Enclosing the natural occupation numbers of PS⁺

PS⁺ has a bond of 1.83 Å, with z pointing from P to S. Ĥ is the Coulomb Hamiltonian of 10 electrons (20 more are frozen) in 8 orbitals: 7σ² 8σ² 9σ² 3π⁴ of Hartree–Fock (RHF) in cc-pVTZ, and the span of their 3 most occupied MP2 natural virtuals. Its rounded integrals define a finite-basis problem, not the continuum one. Energies are in mEh, with totals counted from E(RHF) = −738.006 Eh. The Fock levels are 7σ −1308 (64% on S), 8σ −956 (54% on P), 9σ −739 (55% on P), 3π −702 (67% on S), 4π −190 (63% on P) and 10σ 127 (53% on P). Percentages are uncertified weights of orbitals on atoms and, below, of vectors in excitations i → a of the RHF determinant (only the largest are listed).

ψ is the lowest of 328 ¹A₁ states (in C₂v), and n₁ ≥ … ≥ n₈ are the eigenvalues of its spin-summed one-electron density matrix. Given sharp floors L under its energy and β under the next level, bound them from the energies E and occupations of trial states φ: configuration interaction truncated by excitation rank. Bounds are rounded outwards. Widths are taken from the printed bounds; other table entries, intermediate steps and diagnostics use unrounded values.

As an exception, sums of occupations come from their rounded bounds. The margin (±) from Weyl's inequality is rounded up.

The second ¹A₁ level (94% 3π → 4π), rounded down, is β = 139. A verified Cholesky factorization of Ĥ − β plus a rank-one term proves that only ψ lies below it (this step needs the whole matrix, and is not timed below). A converged Temple bound gives L ≈ −94.602. By Eckart, the angle between φ and ψ has sin²θ ≤ (E − L)/(β − L). Half of any orbital's occupation is a probability, sin²α, and no measurement separates two states by more than their angle, so α moves by at most θ. By min–max this holds for each n_k.

CISDT lies 6.3094 above L, so θ ≤ arcsin √(6.3094/233.602) ≈ 0.1651. Its n₆ = 0.0621 has α = 0.1771, so ψ's lies between 2 sin²(0.1771 − θ) and 2 sin²(0.1771 + θ), in [0.0002, 0.2253]. Its n₅ = 1.9458 has α = 1.4055, so ψ's lies between 2 sin²(1.4055 − θ) and 2 sin²(1.4055 + θ), in [1.789, 2]. Weyl's inequality with the trace distance gives only n₆ = 0.0621 ± 0.329, which does not even prove it positive. The last column divides by the uncertified true n₆ = 0.0761.
φ | dimension | ms to find φ | E − L | θ ≤ | true θ (uncertified) | n₅ of φ | of ψ | n₆ of φ | of ψ | width/n₆
RHF | 1 | <0.1 | 94.6 | 0.690 | 0.30 | 2 | [1.190, 2] | 0 | [0, 0.810] | 11
CISD | 44 | 0.3 | 8.09 | 0.188 | 0.072 | 1.9476 | [1.765, 2] | 0.0585 | [0, 0.247] | 3.2
CISDT | 127 | 0.7 | 6.31 | 0.166 | 0.064 | 1.9458 | [1.789, 2] | 0.0621 | [0.0002, 0.2253] | 3.0
CISDTQ | 251 | 3 | 0.325 | 0.0373 | 0.012 | 1.9333 | [1.904, 1.958] | 0.0750 | [0.049, 0.106] | 0.75
CISDTQ5 | 309 | 6 | 0.0846 | 0.0191 | 0.0059 | 1.9326 | [1.918, 1.946] | 0.0758 | [0.061, 0.092] | 0.41

With CISDTQ5's θ ≤ 0.0191:
occupation | φ's natural orbital | in φ | α | in ψ
n₁ | 93% 7σ | 1.9946 | 1.5188 | [1.9899, 1.9979]
n₂ | 84% 8σ | 1.9859 | 1.4867 | [1.978, 1.992]
n₃ | 80% 9σ | 1.9733 | 1.4551 | [1.963, 1.982]
n₄, n₅ | 100% 3π | 1.9326 | 1.3862 | [1.918, 1.946]
n₆, n₇ | 100% 4π | 0.0758 | 0.1960 | [0.061, 0.092]
n₈ | 100% 10σ | 0.0293 | 0.1214 | [0.020, 0.040]

The weak occupations, from n₆ on, add up to [0.142, 0.224], while 10 less the others gives [0.136, 0.234]. Between 0.02 and 1.98, a common rule for choosing active orbitals, lie n₄ to n₇, and n₂, n₃ and n₈ remain undecided. Lowering L by 0.1 would widen n₆ to [0.055, 0.099], by 1 to [0.032, 0.137] and by 10 to [0, 0.305].

Varying P–S, with new orbitals, CISDTQ5 gives:
P–S | E − L | β − L | θ ≤ | n₅ of φ | of ψ | n₆ of φ | of ψ
1.60 Å | 0.0282 | 312 | 0.00952 | 1.9582 (3π) | [1.952, 1.964] | 0.0501 (4π) | [0.044, 0.057]
1.83 Å | 0.0846 | 234 | 0.0191 | 1.9326 (3π) | [1.918, 1.946] | 0.0758 (4π) | [0.061, 0.092]
2.10 Å | 0.224 | 164 | 0.0370 | 1.8856 (3π) | [1.848, 1.918] | 0.1227 (4π) | [0.089, 0.161]
2.50 Å | 0.314 | 101 | 0.0558 | 1.7724 (3π) | [1.696, 1.839] | 0.2346 (4π) | [0.167, 0.311]
2.90 Å | 0.0606 | 69 | 0.0298 | 1.7845 (3π) | [1.746, 1.820] | 0.2221 (4π) | [0.186, 0.261]